Handy–Bessis bounds for the double well 0.25x⁸ + 4x⁶ + 8x⁴ − 2x²

A particle on the whole line has H = p² + V, with V = 0.25x⁸ + 4x⁶ + 8x⁴ − 2x² and ħ = 2m = 1. V has local minima of −0.118 at x ≈ ±0.339; a local maximum of 0 at x = 0. Bound the lowest level, E₀.

Bounds, including derived ones, are rounded outwards (lower ones down, upper ones up). Widths come from the printed numbers.

The lowest state has no node, so μₜ = ∫xᵗψ dx are the moments of a positive measure. For a test function h, (H − E)h = R with
  R = −h″ + (0.25x⁸ + 4x⁶ + 8x⁴ − 2x² − E)h.
At E = E₀, ∫Rψ dx = 0. Taking h = xᵗ for even t gives
  0.25μₜ₊₈ + 4μₜ₊₆ + 8μₜ₊₄ − 2μₜ₊₂ − Eμₜ − t(t − 1)μₜ₋₂ = 0
With μ₀ = 1, in terms of E, μ₂, μ₄ and μ₆,
  μ₈ = 4E + 8μ₂ − 32μ₄ − 16μ₆
  μ₁₀ = 8 − 64E − 128μ₂ + 4Eμ₂ + 520μ₄ + 224μ₆
  μ₁₂ = −128 + 896E + 1840μ₂ − 64Eμ₂ − 7296μ₄ + 4Eμ₄ − 3064μ₆
  μ₁₄ = 1792 − 12256E − 25280μ₂ + 896Eμ₂ + 99960μ₄ − 64Eμ₄ + 41728μ₆ + 4Eμ₆
  μ₁₆ = −24512 + 166912E + 16E² + 344576μ₂ − 12224Eμ₂ − 1361728μ₄ + 768Eμ₄ − 567584μ₆ − 128Eμ₆

Their Hankel matrix must be positive. For instance,
  μ₄μ₈ − μ₆² = 4Eμ₄ + 8μ₂μ₄ − 32μ₄² − 16μ₄μ₆ − μ₆² ≥ 0
  μ₆μ₁₀ − μ₈² = −16E² − 64Eμ₂ + 256Eμ₄ + 8μ₆ + 64Eμ₆ − 64μ₂² + 512μ₂μ₄ + 128μ₂μ₆ + 4Eμ₂μ₆ − 1024μ₄² − 504μ₄μ₆ − 32μ₆² ≥ 0
Where that fails, some h has R > 0, which the integral above forbids at E₀. At E = 1.4,
  h = x⁴ − 4x² + 4.4
  h″ = 12x² − 8
  R = 0.25x¹² + 3x¹⁰ − 6.9x⁸ − 16.4x⁶ + 41.8x⁴ − 15.2x² + 1.84
R is positive, with minimum 0.33 at x ≈ ±0.459. As h > 0 too, the local energy E + R/h exceeds E, and E₀ > 1.4 (Barta).
At E = 2.7,
  h = x⁶ − 8x⁴ + 22x² − 17
  h″ = 30x⁴ − 96x² + 44
  R = 0.25x¹⁴ + 2x¹² − 18.5x¹⁰ + 17.75x⁸ + 121.3x⁶ − 188.4x⁴ + 70.6x² + 1.9
R is positive, with minimum 1.6 at x ≈ ±0.878. Here h changes sign at x ≈ ±1.12. Kept only where h < 0, so that hR < 0, the test function is a trial state of energy below E, so E₀ < 2.7.
The table has the best bounds found as more moments are used, each with an exactly checked h. Diagonalization guides the search for E. The interval's width is relative to the first excitation energy, E₁ − E₀ ≈ 5.75.

moments up to | largest parity block | E₀ | width | seconds
x⁸ | 3 | ≥ −0.2 | — | 0.02
x¹⁰ | 3 | ≥ −0.2 | — | 0.02
x¹² | 4 | ≥ 1.60 | — | 0.02
x¹⁴ | 4 | [1.63, 2.47] | 0.15 | 0.03
x¹⁶ | 5 | [1.63, 2.16] | 0.092 | 0.03
x²⁰ | 6 | [1.994, 2.030] | 0.0063 | 0.04
x²⁴ | 7 | [2.0102, 2.018] | 0.0014 | 0.05
x²⁸ | 8 | [2.0103, 2.01126] | 1.7×10⁻⁴ | 0.05
x³² | 9 | [2.010975, 2.011029] | 9.4×10⁻⁶ | 0.07
x⁴⁰ | 11 | [2.0110027, 2.01100399] | 2.2×10⁻⁷ | 0.1

Any positive factor may multiply both the measure and the test function, which changes the recursion. With moments up to x¹⁶, and factors scaled to the diagonalized state's size:

factor | E₀ | width
exp(−0.6x²) | [1.90, 2.051] | 0.026
exp(−1.5x²) | [1.999, 2.13] | 0.023
exp(−4x²) | [1.992, 2.20] | 0.036
exp(−0.7x⁴) | [1.986, 2.7] | 0.12
exp(−2x⁴) | ≤ 2.50 | —
exp(−4x⁴) | ≤ 3.1 | —

With the factor exp(−1.5x²),
  R = −h″ + 6xh′ + (0.25x⁸ + 4x⁶ + 8x⁴ − 11x² + 3 − E)h
  0.25μₜ₊₈ + 4μₜ₊₆ + 8μₜ₊₄ − 11μₜ₊₂ + [3(2t + 1) − E]μₜ − t(t − 1)μₜ₋₂ = 0
At E = 1.995,
  h = x⁸ − 2x⁶ − 2.9x⁴ + 3.94x² + 7.86
  h′ = 8x⁷ − 12x⁵ − 11.6x³ + 7.88x
  h″ = 56x⁶ − 60x⁴ − 34.8x² + 7.88
  R = 0.25x¹⁶ + 3.5x¹⁴ − 0.725x¹² − 37.615x¹⁰ + 65.53x⁸ − 35.15x⁶ + 7.0255x⁴ − 0.4203x² + 0.0193
R is positive, with minimum 0.012 at x ≈ ±0.204. Also h > 0, so E₀ > 1.995.
At E = 2.2,
  h = x⁴ − 0.8x² − 1.8
  h′ = 4x³ − 1.6x
  h″ = 12x² − 1.6
  R = 0.25x¹² + 3.8x¹⁰ + 4.35x⁸ − 24.6x⁶ + 19.2x⁴ − 2.44x² + 0.16
R is positive, with minimum 0.075 at x ≈ ±0.272. Here h changes sign at x ≈ ±1.34, so E₀ < 2.2.

moments up to | E₀ with this factor | width | seconds
x⁸ | ≥ 0.005 | — | 0.02
x¹⁰ | [1.4, 3.9] | 0.43 | 0.03
x¹² | [1.4, 2.14] | 0.13 | 0.03
x¹⁴ | [1.81, 2.13] | 0.056 | 0.04
x¹⁶ | [1.999, 2.13] | 0.023 | 0.03
x²⁰ | [2.000, 2.0133] | 0.0023 | 0.04
x²⁴ | [2.01068, 2.0118] | 1.9×10⁻⁴ | 0.05
x²⁸ | [2.010955, 2.011036] | 1.4×10⁻⁵ | 0.06
x³² | [2.010998, 2.0110060] | 1.4×10⁻⁶ | 0.07
x⁴⁰ | [2.01100356, 2.01100368] | 2.1×10⁻⁸ | 0.1

Perturbation theory about the oscillator 9x², whose lowest state is exp(−1.5x²), multiplies that state by 1 + h₁ + h₂ + …, with
  h₁ = (1501x² − 1667x⁴ − 412x⁶ − 18x⁸)/3456
  h₂ = (1249996720x² + 1486561825x⁴ − 114143890x⁶ + 1092521115x⁸ + 514562076x¹⁰ + 78995700x¹² + 4827600x¹⁴ + 102060x¹⁶)/7524679680
Its partial sums, of the terms as rounded, compare with the best bounds on E₀ as follows.

order | energy term | sum | (sum − nearer bound)/(E₁ − E₀)
0 and 1 | 3683/1728 ≈ 2.131 | 2.131 | 0.021
2 | ≈ −0.332 | 1.799 | −0.037
3 | ≈ 1.269 | 3.068 | 0.18
4 | ≈ −9.533 | −6.465 | −1.5
5 | ≈ 111.856 | 105.391 | 18

Let E* be the lowest level for odd states. With test functions x exp(−1.5x²) h,
  R = −h″ + (6x − 2x⁻¹)h′ + (0.25x⁸ + 4x⁶ + 8x⁴ − 11x² + 9 − E)h
  0.25μₜ₊₈ + 4μₜ₊₆ + 8μₜ₊₄ − 11μₜ₊₂ + [3(2t + 3) − E]μₜ − t(t + 1)μₜ₋₂ = 0
  μ₈ = −36 + 4E + 44μ₂ − 32μ₄ − 16μ₆
  μ₁₀ = 600 − 64E − 788μ₂ + 4Eμ₂ + 556μ₄ + 224μ₆
  μ₁₂ = −8448 + 896E + 11280μ₂ − 64Eμ₂ − 8004μ₄ + 4Eμ₄ − 3028μ₆
At E = 7.3,
  h = x⁶ − 4x⁴ + 2x² + 7.3
  h′ = 6x⁵ − 16x³ + 4x
  h″ = 30x⁴ − 48x² + 4
  R = 0.25x¹⁴ + 3x¹² − 7.5x¹⁰ − 33.175x⁸ + 126.9x⁶ − 108.4x⁴ + 27.1x² + 0.41
R is positive, with minimum 0.29 at x ≈ ±0.757. Also h > 0, so E* > 7.3.
At E = 8.1,
  h = x⁸ − 20x⁶ + 130x⁴ − 44x² − 220
  h′ = 8x⁷ − 120x⁵ + 520x³ − 88x
  h″ = 56x⁶ − 600x⁴ + 1560x² − 88
  R = 0.25x¹⁶ − x¹⁴ − 39.5x¹² + 338x¹⁰ + 1077.9x⁸ − 3472x⁶ + 2801x⁴ − 747.6x² + 66
R is positive, with minimum 2.6 at x ≈ ±0.451. Here h changes sign at x ≈ ±1.32, so E* < 8.1.
Moments up to x⁴⁰ put E* in [7.75826474, 7.75826506], and E* − E₀ in [5.74726106, 5.74726150].